The spin of seven strongly repelling electrons on an eight-dot piece of the triangular lattice

The dots, with one orbital each, lie on a triangular grid:

   1   2   3
 4   5   6   7
       8

The 13 nearest-neighbour bonds are 1–2–3, 4–5–6–7, 1–4, 1–5, 2–5, 2–6, 3–6, 3–7, 5–8 and 6–8. The Hamiltonian is H = −t Σ hᵢⱼ + U Σ nᵢ↑nᵢ↓, where hᵢⱼ = Σσ (c†ᵢσ cⱼσ + h.c.) hops along a bond. Here t = −1, so energies are in units of |t|.

This finite Hubbard model holds seven electrons, and E(S) is its lowest energy with total spin S. Which spin does the ground state have at large U, and from which U on can that be proved?

Each U that suffices for the proof is rounded up, as are bounds marked ≤, and any U up to which a trial state wins is rounded down. Ratios and percentages come from the printed numbers.

The one-electron levels are −2, −1.73205, −1.26180, −1, 0, 0.66012, 1.73205 and 3.60168. The fully polarized state fills the lowest seven, for an energy of −3.6017 at any U. There is one hole, and the product of the matrix elements −t is positive around every loop, so Nagaoka's theorem puts that state among the lowest at U = ∞. Let T be the hopping, P project on states with no doubly occupied dot, and Q = 1 − P. At U = ∞ only PTP is left.

S | multiplets in P | in Q | lowest of T | lowest of PTP
1/2 | 112 | 2240 | −10.9877 | −3.4078
3/2 | 112 | 1232 | −9.7259 | −3.4979
5/2 | 48 | 168 | −7.3337 | −3.5580
7/2 | 8 | 0 | −3.6017 | −3.6017

The octet wins at U = ∞, and since that state feels no repulsion, its energy E* ≈ −3.6017 is an upper bound at every U. For another spin, let γ be the height of PTP above E*, and κ the depth of T below E*, so that Q(H − E*)Q ≥ U − κ. With B = QTP, the Schur complement shows that this spin lies above E* once U > κ + ‖B(PTP − E*)⁻¹B†‖, and more crudely once U > κ + ‖B‖²/γ. For S = 5/2 the crude value is about 3.7320 + 16.29/0.0437. Keeping all of QHQ gives the exact U at which the spin passes E*. Each value is rounded up and verified (9.2 s in all), and covers every larger U.

S | κ | γ | ‖B‖² | U that suffices: crude | with the resolvent | with all of QHQ
1/2 | 7.3860 | 0.1939 | 28.09 | 153 | 58 | 49.6
3/2 | 6.1242 | 0.1038 | 23.66 | 235 | 64.7 | 57.6
5/2 | 3.7320 | 0.0437 | 16.29 | 377 | 66.4 | 61.8

So the ground state is an octet for every U ≥ 61.8. The crude test asks for 6.1 times that, and the resolvent for 1.07 times. Trial states show where full polarization fails. Moving the top electron to the lowest orbital with its spin reversed gains 3.7321, and costs U times the double occupancy Σ⟨nᵢ↑⟩⟨nᵢ↓⟩ = 2×0.7046×0.0909 + 0.8091×0.3636 + 2×0.7551×0.0909 + 2×0.6703×0.0909 + 0.9309×0.0909 ≈ 0.766. A Gutzwiller factor g on the doubly occupied amplitudes trades one for the other.

g | ⟨T⟩ − E* ≤ | double occupancy ≤ | beats E* for U <
1 | −3.7320 | 0.76613 | 4.87
0.7 | −3.5682 | 0.61615 | 5.79
0.5 | −3.0801 | 0.45024 | 6.84
0.3 | −1.9372 | 0.22770 | 8.50
0.2 | −1.0482 | 0.11586 | 9.04
0.1 | −0.0122 | 0.03172 | 0.38
0.05 | 0.5136 | 0.00813 | never

The best state with one reversed spin beats E* up to U = 61.7. The threshold for full polarization therefore lies between 61.7 and 61.8. The table's best Gutzwiller state gets to 15% of the latter. Uncertified values of E(S) − E*, for the spins that depend on U, are:

U | S = 1/2 | S = 3/2 | S = 5/2
2 | −4.674 | −3.951 | −2.375
5 | −2.416 | −2.113 | −1.232
10 | −1.114 | −0.967 | −0.537
20 | −0.375 | −0.299 | −0.181
50 | 0.002 | −0.019 | −0.018
100 | 0.099 | 0.047 | 0.019
200 | 0.147 | 0.076 | 0.031

Other electron numbers N < 8 go the same way.

N | E* | other S | κ | γ | ‖B‖² | U with the resolvent | with all of QHQ
2 | −3.7321 (S = 1) | 0 | 0.2679 | 0.2679 | 15.53 | 6.6 | 2.6
3 | −4.9939 (S = 3/2) | 1/2 | 0.7382 | 0.1128 | 16.90 | 18.5 | 14.5
4 | −5.9939 (S = 2) | 0 | 1.4702 | 0.3190 | 24.29 | 10.3 | 5.74
4 | the same | 1 | 1.0000 | 0.1293 | 17.62 | 17.3 | 13.3
5 | −5.9939 (S = 5/2) | 1/2 | 2.7320 | 0.2700 | 24.84 | 20.7 | 15.7
5 | the same | 3/2 | 2.0000 | 0.1074 | 17.77 | 40 | 35.8
6 | −5.3337 (S = 3) | 0 | 4.6540 | 0.0939 | 27.30 | 74.1 | 67.6
6 | the same | 1 | 4.3922 | 0.0668 | 25.40 | 89.1 | 82.9
6 | the same | 2 | 2.6602 | 0.0266 | 17.41 | 164 | 159